Ising model on the simple cubic lattice, with J₁, J₂, J₅ and J₆

The infinite simple cubic lattice consists of the integer points (x, y, z), with metric R² = x² + y² + z². Each site has a spin σ = ±1, and H = Σ J σᵢσⱼ, counting each pair once, with couplings labelled by symmetry class.

class | R² | example | pairs per site
1 | 1 | (0,0,0) to (1,0,0) | 3
2 | 2 | (0,0,0) to (1,1,0) | 6
5 | 5 | (0,0,0) to (2,1,0) | 12
6 | 6 | (0,0,0) to (2,1,1) | 12

Bound the ground-state energy per site, E₀, for (J₁, J₂, J₅, J₆) = (−5, −4, 1, 2), (3, 2, 1, 1), (4, −1, −1, 1), (−8, 1, −2, 2), (3, 1, −1, −1) and (5, 2, −1, 1).

With spatial averages C = ⟨σᵢσⱼ⟩, the energy per site is E = 3J₁C₁ + 6J₂C₂ + 12J₅C₅ + 12J₆C₆. An inequality that holds in every state of a small cluster can be averaged over all the cluster's symmetry images. That makes it a linear constraint on these moments in any configuration, periodic or not. Below, a, b, c, … are the values on a cluster's sites, in order, and brackets give the classes of their pairs. Each step adds a constraint that the last optimum violates, and minimizes E again. The steps were picked from a wider search, with the final certificate known.

For (−5, −4, 1, 2), E = −15C₁ − 24C₂ + 12C₅ + 24C₆. Term by term, E ≥ −75 at the moments (C₁, C₂, C₅, C₆) = (1, 1, −1, −1).
On the triangle a (0,0,0), b (1,0,0), c (2,1,0) [ab in class 1; bc in 2; ac in 5], ⟨(a−b+c)²⟩ = 3 − 2C₁ − 2C₂ + 2C₅ ≥ 1, as the sum is odd, so L₁ = 1 − C₁ − C₂ + C₅ ≥ 0. It was −2 at the last optimum; now linear programming gives E ≥ −51 at (1, 1, 1, −1).
On the equilateral triangle a (1,2,0), b (0,0,1), c (2,1,2) [all pairs in class 6], (a+b+c)² ≥ 1 gives L₂ = 1 + 3C₆ ≥ 0. It was −2; now E ≥ −35 at (1, 1, 1, −1/3).
On (1,0,0), (2,1,0), (0,0,1) [ab, ac in 2; bc in 6], (b+c−a)² ≥ 1 gives L₃ = 1 − 2C₂ + C₆ ≥ 0. It was −4/3; now E ≥ −27 at (1, 1/3, 1/3, −1/3).
On (0,0,0), (2,1,0), (0,0,1) [ac in 1; ab in 5; bc in 6], (b+c−a)² ≥ 1 gives L₄ = 1 − C₁ − C₅ + C₆ ≥ 0. It was −2/3; now E ≥ −26 at (2/3, 1/3, 0, −1/3).
The certificate is E + 26 = (27/2)L₁ + (23/4)L₂ + (21/4)L₃ + (3/2)L₄, in which no term is negative. From above, a search of periodic cells suggests σ = −1 only where z ≡ 0, 1 mod 4 (4-site cell). Per cell 2 of 12, 8 of 24, 24 of 48 and 32 of 48 pairs are antiparallel, which matches the optimum, so E₀ = −26.
Relative to the ordering energy (a uniformly random configuration’s energy minus this one’s), 26, the gap went 188%, 96%, 35%, 3.8%, 0, and dropping one constraint reopens it to 65% (L₁), 44% (L₂), 27% (L₃) or 3.8% (L₄). For general couplings the multipliers are (12J₅ − 3J₁)/2 on L₁, (J₁ + 4J₂ + 12J₅ + 16J₆)/4 on L₂, (3J₁ − 12J₂ − 12J₅)/4 on L₃ and (−3J₁ − 12J₅)/2 on L₄. Varying J₆ alone, the proof holds for J₆ ≥ 9/16. Below 9/16 the structure is beaten by σ = +1 everywhere, with moments (1, 1, 1, 1).

For (3, 2, 1, 1), E = 9C₁ + 12C₂ + 12C₅ + 12C₆. With L₁ to L₄, E ≥ −37 at (−1, −1, −1, −1/3).
On the sites of L₄, (a+b+c)² ≥ 1 gives L₅ = 1 + C₁ + C₅ + C₆ ≥ 0. It was −4/3; now E ≥ −25 at (1/3, −1, −1, −1/3).
On (1,0,0), (0,1,0), (0,0,1) [all pairs in class 2], (a+b+c)² ≥ 1 gives L₆ = 1 + 3C₂ ≥ 0. It was −2; now E ≥ −17 at (1/3, −1/3, −1, −1/3).
On (0,0,0), (1,2,0), (2,0,1) [ab, ac in 5; bc in 6], (a+b+c)² ≥ 1 gives L₇ = 1 + 2C₅ + C₆ ≥ 0. It was −4/3; now E ≥ −15 at (−1/3, −1/3, −1/3, −1/3).
The certificate is E + 15 = (1/2)L₂ + 9L₅ + 4L₆ + (3/2)L₇. Take σ = −1 only where y + z ≡ 0 mod 2 (2-site cell). Per cell 4 of 6, 8 of 12, 16 of 24 and 16 of 24 pairs are antiparallel, which matches the optimum, so E₀ = −15.
Relative to the ordering energy, 15, the gap went 147%, 67%, 13%, 0, and dropping one constraint reopens it to 6.7% (L₂), 40% (L₅), 53% (L₆) or 13% (L₇). The simpler choice of σ = +1 everywhere has moments (1, 1, 1, 1), so the certificate's nonzero terms are L₂ = 4, L₅ = 4, L₆ = 4 and L₇ = 4, and it lies (1/2)·4 + 9·4 + 4·4 + (3/2)·4 = 60 above the lower bound.

For (4, −1, −1, 1), E = 12C₁ − 6C₂ − 12C₅ + 12C₆. With L₁ to L₇, E ≥ −30 at (−1, 1/3, 1, −1/3).
On the sites of L₁, (a+b−c)² ≥ 1 gives L₈ = 1 + C₁ − C₂ − C₅ ≥ 0. It was −4/3; now E ≥ −18 at (−1, −1/3, 1/3, −1/3).
On (0,0,0), (1,0,0), (0,1,0) [ab, ac in 1; bc in 2], (a+b+c)² ≥ 1 gives L₉ = 1 + 2C₁ + C₂ ≥ 0. It was −4/3, but (−1/3, −1/3, 1, −1/3) still reaches −18.
On the sites of L₇, (b+c−a)² ≥ 1 gives L₁₀ = 1 − 2C₅ + C₆ ≥ 0. It was −4/3; now E ≥ −46/3 at (−5/9, 1/9, 1/3, −1/3).
On a (0,−1,−1), b (1,0,0), c (2,0,0), d (1,1,0), e (0,0,1) [bc, bd in 1; be, cd in 2; ab, de in a further class 3, with R² = 3; ae, ce in 5; ac, ad in 6], ⟨(a+b+c+d−e)²⟩ = 5 + 4C₁ − 4C₅ + 4C₆ ≥ 1, so L₁₁ = 1 + C₁ − C₅ + C₆ ≥ 0. It was −2/9; now E ≥ −14 at (−2/3, 1/3, 0, −1/3).
The certificate is E + 14 = 2L₂ + 6L₈ + 6L₁₁. Take σ = −1 only where 2x + 2y + z ≡ 0, 1 mod 4 (4-site cell). Per cell 10 of 12, 8 of 24, 24 of 48 and 32 of 48 pairs are antiparallel, which matches the optimum, so E₀ = −14.
Relative to the ordering energy, 14, the gap went 114%, 29%, 29%, 9.5%, 0, and dropping one constraint reopens it to 29% (L₈) or 9.5% (L₁₁). Dropping just L₂ costs nothing. The simpler choice of σ = −1 only where x + y − z ≡ 0 mod 3 (3-site cell) has moments (−1/3, 1/3, 1/3, 0), so the certificate's nonzero terms are L₂ = 1 and L₁₁ = 1/3, and it lies 2·1 + 6·(1/3) = 4 above the lower bound.

For (−8, 1, −2, 2), E = −24C₁ + 6C₂ − 24C₅ + 24C₆. With L₁ to L₁₁, E ≥ −26 at (1, −1/3, 1, 1).
The certificate is E + 26 = 24L₄ + 2L₆. Take σ = −1 only where z ≡ 0 mod 2 (2-site cell). Per cell 2 of 6, 8 of 12, 8 of 24 and 16 of 24 pairs are antiparallel, and the moments are (1/3, −1/3, 1/3, −1/3), so E₀ = −26.
Relative to the ordering energy, 26, dropping one constraint reopens the gap to 62% (L₄) or 15% (L₆). The simpler choice of σ = +1 everywhere has moments (1, 1, 1, 1), so the certificate's nonzero term is L₆ = 4, and it lies 2·4 = 8 above the lower bound.

For (3, 1, −1, −1), E = 9C₁ + 6C₂ − 12C₅ − 12C₆. With L₁ to L₁₁, E ≥ −29 at (−1/3, −1/3, 1, 1).
On the sites of L₄, (a−b+c)² ≥ 1 gives L₁₂ = 1 + C₁ − C₅ − C₆ ≥ 0. It was −4/3; now E ≥ −17 at (1, −1/3, 1, 1).
On (0,0,0), (2,1,0), (1,2,0) [bc in 2; ab, ac in 5], (b+c−a)² ≥ 1 gives L₁₃ = 1 + C₂ − 2C₅ ≥ 0. It was −4/3; now E ≥ −15 at (1/3, −1/3, 1/3, 1).
On (2,1,0), (1,2,0), (0,0,1) [ab in 2; ac, bc in 6], (a+b−c)² ≥ 1 gives L₁₄ = 1 + C₂ − 2C₆ ≥ 0. It was −4/3; now E ≥ −13 at (−1/3, −1/3, 1/3, 1/3).
On a (1,1,−1), b (0,0,0), c (2,0,0), d (2,1,0), e (0,0,1), f (0,1,1), add these lines, whose means follow the arrows:
  2ef + be + cd → 4C₁
  2ad + bf → 3C₂
  −(bd + ce) − 2(af + df) → −6C₅
  −cf − 2(ae + de) → −5C₆
  ac − ab → 0, in class 3
Over 2⁶ states the least sum is −4, so L₁₅ = 4 + 4C₁ + 3C₂ − 6C₅ − 5C₆ ≥ 0. It was −2; now E ≥ −29/3 at (−5/9, 1/9, −1/9, 5/9).
On a (0,0,0), b (1,1,0), c (2,1,0), d (1,2,0), e (0,0,1), f (1,0,1), g (2,1,1), add:
  5(ae + cg) + 2(bc + ef) + bd → 15C₁
  5cd + af + bg − (ab + bf + fg) → 4C₂
  −df − 4ad − 5(ac + eg) → −15C₅
  −4ag − 5de − 7ce → −16C₆
  4dg − 2(be + cf) → 0, in class 3
Over 2⁷ states the least sum is −12, so L₁₆ = 12 + 15C₁ + 4C₂ − 15C₅ − 16C₆ ≥ 0. It was −28/9; now E ≥ −281/31 at (−11/31, −9/31, −1/93, 11/31).
On a (0,0,0), b (1,1,0), c (2,1,1), d (1,2,1), e (0,0,2) [ab, bc, bd, cd in 2; ae in a further class 4, with R² = 4; ac, ad, be, ce, de in 6], ⟨(b+c+d−a−e)²⟩ = 5 + 4C₂ − 10C₆ + 2C₄ ≥ 1, so 2 + 2C₂ − 5C₆ + C₄ ≥ 0. On a (0,0,0), b (2,0,0), c (0,1,0), d (2,1,0), e (0,0,1), f (2,0,1) [ac, ae, bd, bf in 1; ce, df in 2; ab, cd, ef in 4; ad, af, bc, be in 5; cf, de in 6], ⟨(b+d+2f−a−c−e)²⟩ = 9 + 10C₁ + 6C₂ − 10C₅ − 6C₆ − 8C₄ ≥ 1, so 4 + 5C₁ + 3C₂ − 5C₅ − 3C₆ − 4C₄ ≥ 0. Adding these two with weights 4 and 1 cancels C₄ and leaves L₁₇ = 12 + 5C₁ + 11C₂ − 5C₅ − 23C₆ ≥ 0. It was −100/93; now E ≥ −9 at (1, 1, 1, 1).
The certificate is E + 9 = (3/25)L₁₄ + (3/2)L₁₅ + (9/50)L₁₆ + (3/50)L₁₇. Take σ = +1 everywhere. Per cell 0 of 3, 0 of 6, 0 of 12 and 0 of 12 pairs are antiparallel, which matches the optimum, so E₀ = −9.
Relative to the ordering energy, 9, the gap went 222%, 89%, 67%, 44%, 7.4%, 0.72%, 0, and dropping one constraint reopens it to 12% (L₁₅), 5.6% (L₁₆) or 0.72% (L₁₇). Dropping just L₁₄ costs nothing. As C₅ = 1 − (203/25)L₁₄ − (1/2)L₁₅ − (9/50)L₁₆ + (47/50)L₁₇, and C₅ ≤ 1 always, any configuration within ε of E₀ has 1 − (203/3)ε ≤ C₅ ≤ 1.

For (5, 2, −1, 1), E = 15C₁ + 12C₂ − 12C₅ + 12C₆. With L₁ to L₁₇, E ≥ −17 at (−1/3, −1/3, 1/3, −1/3).
On a (1,0,−1), b (0,1,−1), c (0,0,0), d (1,0,0), e (0,1,0), f (2,1,0), g (1,2,0), k (1,0,1), l (0,1,1) [ad, be, cd, ce, dk, el in 1; ab, ac, bc, ck, cl, de, df, eg, fg, kl in 2; ae, af, bd, bg, dl, ek, fk, gl in 3; ak, bl, dg, ef in 4; ag, bf, cf, cg, fl, gk in 5; al, bk in 6], ⟨(a+b+c+d+e−f−g+k+l)²⟩ = 9 + 12C₁ + 12C₂ − 12C₅ + 4C₆ ≥ 1, so L₁₈ = 2 + 3C₁ + 3C₂ − 3C₅ + C₆ ≥ 0. It was −4/3; now E ≥ −37/3 at (−5/9, 1/9, 1/9, −1/3).
On a (0,−1,−1), b (−1,0,−1), c (0,0,−1), d (1,0,−1), e (0,1,−1), f (−1,−1,0), g (0,−1,0), k (1,−1,0), l (−1,0,0), m (0,0,0), o (1,0,0), p (−1,1,0), r (0,1,0), s (1,1,0), t (0,−1,1), u (−1,0,1), v (0,0,1), w (1,0,1), β (0,1,1), add:
  4(ac + ag + bc + bl + cd + ce + cm + do + er + fg + fl + gk + gm + gt + ko + lm + lp + lu + mo + mr + mv + os + ow + pr + rs + rβ + tv + uv + vw + vβ) → 120C₁
  3(ab + ad + af + ak + be + bf + bp + de + dk + ds + ep + es + ft + fu + kt + kw + pu + pβ + sw + sβ + tu + tw + uβ + wβ) + cg + cl + co + cr + gl + go + gv + lr + lv + or + ov + rv → 84C₂
  −3(ar + av + bo + bv + ct + cu + cw + cβ + dl + dv + eg + ev + fo + fr + gp + gs + gβ + kl + kr + ls + lw + op + ou + rt) → −72C₅
  ap + as + au + aw + bk + bs + bt + bβ + df + dp + dt + dβ + ef + ek + eu + ew + fw + fβ + ku + kβ + pt + pw + st + su → 24C₆
  2(ae + at + bd + bu + dw + eβ + fk + fp + ks + ps + tβ + uw) − 8(cv + gr + lo) → 0, in class 4
Over 2¹⁹ states the least sum is −68, so L₁₉ = 17 + 30C₁ + 21C₂ − 18C₅ + 6C₆ ≥ 0. It was −4/3; now E ≥ −12 at (−4/9, 1/9, 2/9, −1/3).
On a cluster of 19 sites, optimized weights (not listed), checked on all 2¹⁹ states, give L₂₀ = 13 + 21C₁ + 15C₂ − 16C₅ + 6C₆ ≥ 0. It was −2/9; now E ≥ −322/27 at (−34/81, 1/81, 4/27, −1/3).
The certificate is E + 322/27 = (70/27)L₂ + (14/9)L₁₈ + (1/9)L₁₉ + (1/3)L₂₀. Take σ = −1 only where 4x + 5y − 2z ≡ 0, 1, 2, 3, 4 mod 10 (10-site cell). Per cell 22 of 30, 28 of 60, 52 of 120 and 80 of 120 pairs are antiparallel, and the moments are (−7/15, 1/15, 2/15, −1/3), so −322/27 ≤ E₀ ≤ −59/5. The gap, (14/9)·(1/15) + (1/3)·(1/15) = 17/135, comes from L₁₈ = 1/15 and L₂₀ = 1/15. The search did not close it.
Relative to the ordering energy, 59/5, the gap went 44%, 4.5%, 1.7%, 1.1%, and dropping one constraint widens it to 36% (L₂), 5.7% (L₁₈), 1.7% (L₁₉) or 1.7% (L₂₀). The simpler choice of σ = −1 only where 2x + 2y + z ≡ 0, 1 mod 4 (4-site cell) has moments (−2/3, 1/3, 0, −1/3), so the certificate's nonzero terms are L₁₈ = 2/3, L₁₉ = 2 and L₂₀ = 2, and it lies (14/9)·(2/3) + (1/9)·2 + (1/3)·2 = 52/27 above the lower bound.

The searches whose results were kept took 4 s.